A one-dimensional atom A₂BC with contact forces

The real line holds two bosons A of mass 1 and charge −1, one particle B of mass 3 and charge 1 and a fixed centre C of charge 1. H = Σpᵢ²/2mᵢ + Σgᵢⱼδ(xᵢ − xⱼ) over six pairs (ħ = 1), with the charges' products g(AA) = 1, g(AB) = −1, g(AC) = −1 and g(BC) = 1. Is A₂BC stable, and where is the bottom E of its spectrum?

Decimal bounds, including those on the margin of stability, are rounded outwards (lower ones down, upper ones up). Percentages come from the printed bounds.

A pair of reduced mass μ has the cusp exp(−κ|x|), with κ = −μg: κ(AA) = −1 × 1/2 = −1/2, κ(AB) = 1 × 3/4 = 3/4, κ(AC) = 1 × 1 = 1 and κ(BC) = −1 × 3 = −3. So AB is bound at −½ × 3/4 × 1 = −3/8 and AC is bound at −½ × 1 × 1 = −1/2.

Share each particle's kinetic energy equally among its attractive pairs (two for A, two for B), which then have reduced masses μ(AB) = 3/2 and μ(AC) = 2. Dropping the AA and BC repulsion leaves E ≥ −Σμg²/2 = −7/2 = −3.5000.

Barta: E is at least the least Hψ/ψ of any positive ψ. The product ψ of the six cusps cancels every δ, and decays in each gap at the rate a = Σκ of the pairs spanning it. With vᵢ = −∂ᵢ ln ψ/mᵢ, the six orderings up to reflection have
ordering | a | v | Hψ/ψ = −Σ½mv²
AABC | 5/4, 7/2, −1 | −5/4, −9/4, 3/2, 0 | −25/32 − 81/32 − 27/8 = −107/16
AACB | 5/4, 7/2, −3/2 | −5/4, −9/4, 0, −1/2 | −25/32 − 81/32 − 3/8 = −59/16
ABAC | 5/4, −7/4, −1 | −5/4, 1, −3/4, 0 | −25/32 − 3/2 − 9/32 = −41/16
ABCA | 5/4, −7/4, 5/4 | −5/4, 1, 0, 5/4 | −25/32 − 3/2 − 25/32 = −49/16
ACAB | 5/4, −7/4, −3/2 | −5/4, 0, −1/4, −1/2 | −25/32 − 1/32 − 3/8 = −19/16
BAAC | −3/2, −7/4, −1 | 1/2, 1/4, −3/4, 0 | −3/8 − 1/32 − 9/32 = −11/16
The least value, in AABC, proves E ≥ −107/16 = −6.6875. The rate between AB and AC is −7/4, so ψ is not normalizable and is no trial state.

The v need not be a gradient. Squaring ∂ᵢ + mᵢvᵢ proves E ≥ −max Σ½mv² whenever the separation speeds of two neighbours, before and after their exchange, add up to at least −2g: −2 for AA, 2 for AB, 2 for AC and −2 for BC. The centre C keeps v = 0. The optimum rounds to this, with v reversed and negated in mirror images.
ordering | v | Σ½mv²
AABC | −0.44, −1.44, 0.63, 0 | 1.72895
AACB | −0.72, −1.72, 0, 0 | 1.7384
ABAC | −1.4, −0.59, −0.66, 0 | 1.71995
ABCA | −1.12, 0.37, 0, 1.34 | 1.73035
ACAB | −1.23, 0, 0.28, 0.79 | 1.7318
BAAC | −0.96, 0.23, −0.77, 0 | 1.7053
In ABCA, for instance, AB has 1.49 + 0.51 = 2 with BACA, BC has −0.37 − 0.37 = −0.74 with ACBA and CA has 1.34 + 0.66 = 2 with ABAC. Hence E ≥ −1.7384.

For an upper bound, let the rate in a gap depend freely on the two groups that it separates: a = 1.1 for A–ABC, 0.99 for B–A₂C, 1.5 for C–A₂B, 2.9 for A₂–BC and 0.75 for AB–AC.
ordering | probability, rounded to sum to 1 | v | Σ½mv² | contacts Σga
AABC | 0.0458 | −1.1, −1.8, 7/15, 0 | 2.552 | 1.1 − 2.9 + 1.5 = −0.3
AACB | 0.0695 | −1.1, −1.8, 0, 0.33 | 2.388 | 1.1 − 2.9 + 0.99 = −0.81
ABAC | 0.1773 | −1.1, 7/60, −0.75, 0 | 0.9067 | −1.1 − 0.75 − 1.5 = −3.35
ABCA | 0.2418 | −1.1, 7/60, 0, 1.1 | 1.230 | −1.1 + 0.75 − 1.1 = −1.45
ACAB | 0.2686 | −1.1, 0, −0.24, 0.33 | 0.7972 | −1.1 − 0.75 − 0.99 = −2.84
BAAC | 0.1970 | −0.33, 0.24, −0.75, 0 | 0.4734 | −0.99 + 0.75 − 1.5 = −1.74
The unrounded entries give E ≤ −1.0716, and sums of 3, 8 and 24 such functions, with identical particles told apart and then symmetrized, give −1.1597, −1.1978 and −1.2203 (1.2 s).

Against E ≤ −1.2203, relative gaps are 187% for shared kinetic energy, 448% for Barta and 42% for the unrounded v, whose bound is −1.7291 (20 ms). Dropping the AA repulsion lowers that to −2.250. Dropping the BC repulsion lowers that to −1.880. Uncertified, the optimum's multipliers (and the trial state) give probability 0.153 (0.263) to ACAB, 0.324 (0.236) to ABCA and 0.112 (0.186) to ABAC, the trial state's three likeliest orderings, while ⟨δ⟩ is 0.35 (0.33) for AA, 0.88 (0.66) for AB, 1.03 (0.83) for AC and under 0.01 (0.21) for BC.

The same bound on the fragments gives thresholds of at least −1.1007 for A + ABC, −7/8 for AB + AC, at least −0.6945 for B + A₂C, at least −0.5770 for C + A₂B and 0 for A₂ + BC. So A₂BC is stable, by at least 0.1196, or about 9.8% of |E|.